18 bosons on Haldane's sphere at 2l = 9 with V₀ and V₂ repulsion

N = 18 bosons share the 10 orbitals of one Landau level on a sphere, a finite shell with l = 9/2. That is one flux quantum below the value 2l = (2/3) N − 2 of the Read–Rezayi ν = 3/2 state. With n_m the number of pairs of angular momentum 2l − m (m even), and Haldane's pseudopotentials V_m as coefficients,
H = n₀ + 0.1 n₂.
Bound the ground-state energy E.

Bounds are rounded outwards (lower ones down, upper ones up), and the certificate's constant down. Gaps come from the printed numbers, and the shares of the excess are rounded to sum to 100%.

The 5 numbers n_m ≥ 0 sum to 153. Spread evenly over the pair states they give 57.03, the mean energy of all 4,686,825 states. The occupations 4 0 0 0 10 0 0 0 0 4 of the L_z orbitals give E ≤ 38.64. An unrestricted condensate (0.1 s) gives E ≤ 41.20. The best vector in 94,257 occupation states (10 s) gives E ≤ 33.09. Gaps to the best upper bound are given as shares of the 23.94 gained below that mean.

Minimizing ⟨H⟩ over mean n_m, under conditions that every state obeys, bounds E from below. The rank-k density multipole has the square G_k = 18 + 2 Σ R_k(m) n_m ≥ 0, where the 6j symbol in R_k(m) = 10(−1)^m{9/2 9/2 9−m; 9/2 9/2 k} makes it a polynomial in x = (9 − m)(10 − m)/49.5 − 1: R₁ = x, R₂ = (99 x² + 2 x − 33)/64.
With G₁ alone, the minimum 9.76 has n₂ ≈ 97.62 and n₄ = 720/13, where R₁ ≈ 0.131, −0.394 and G₁ = 0. Dually, with rounded multipliers, every V_m ≥ 0.0749 + 0.1904 R₁, and Σ R_k n_m ≥ −9, so E ≥ 153·0.0749 − 9·0.1904 ≥ 9.74.
With G₁ and G₂ alone, the minimum 25.40 has n₀ ≈ 15.26, n₂ ≈ 101.47 and n₈ = 399/11, where R₂ ≈ 0.545, −0.485, 0.879 and G₁ = G₂ = 0. Dually, again with rounded multipliers, every V_m ≥ 0.2300 + 0.6456 R₁ + 0.4431 R₂, so E ≥ 153·0.2300 − 9·1.0887 ≥ 25.39.
With G₁, …, G₃ alone, the minimum 30.75 has n₀ ≈ 22.81, n₂ ≈ 79.43, n₄ = 63/65 and n₆ ≈ 49.78, where R₃ ≈ 0.294, −0.261, 0.451, 0.092 and G₁ = G₂ = G₃ = 0.
Each row gives the bound, and the multipole that its minimum violates most, both from unrounded n_m.
conditions | E ≥ | gap | worst multipole | time
G_k, k ≤ 1 | 9.76 | 97% | G₂ = −109 | <1 ms
G_k, k ≤ 2 | 25.40 | 32% | G₃ = −81 | <1 ms
G_k, k ≤ 3 | 30.75 | 9.8% | all ≥ 0 | <1 ms

A rounded certificate for the full linear program subtracts
0.281 G₁ + 0.206 G₂ + 0.08 G₃
from H, leaving the constant −10.20600 and pair energies ≥ 0.26739. So E ≥ 153·0.26739 − 10.20600 ≥ 30.70. The best trial state's excess of 2.39 over that sits, by unrounded values, in G₃ (51%), G₂ (33%), n₈ (8%) and G₁ (6%), with the other 2% in smaller terms. The unrounded certificate, which isn't printed, proves the stronger 30.75.

In all, 30.75 ≤ E ≤ 33.09, with the lower bound from the unrounded certificate.

The mean n_m at each optimum, and the structure factor from all the unrounded n_m (uncertified):
m | x | spread evenly | linear program | best trial
0 | 0.82 | 52.85 | 22.81 | 26.45
2 | 0.13 | 41.73 | 79.43 | 66.27
4 | −0.39 | 30.60 | 0.97 | 21.37
6 | −0.76 | 19.47 | 49.78 | 32.91
8 | −0.96 | 8.35 | 0 | 6.00
G_k/18 for k = 1, …, 9, linear program: 0, 0, 0, 1.36, 7.43, 2.55, 0.54, 3.92, 2.65.
Best trial: 0.03, 0.21, 0.85, 2.14, 4.80, 2.86, 1.95, 3.21, 2.73.

With the same H and other fluxes:
2l | E ≥ | E ≤
7 | 40.34 | 42.85
8 | 35.21 | 37.30
9 | 30.75 | 33.09
10 | 27.01 | 28.92
The cusp E(8) + E(10) − 2E(9) lies between −3.96 and 4.72, which leaves its sign open.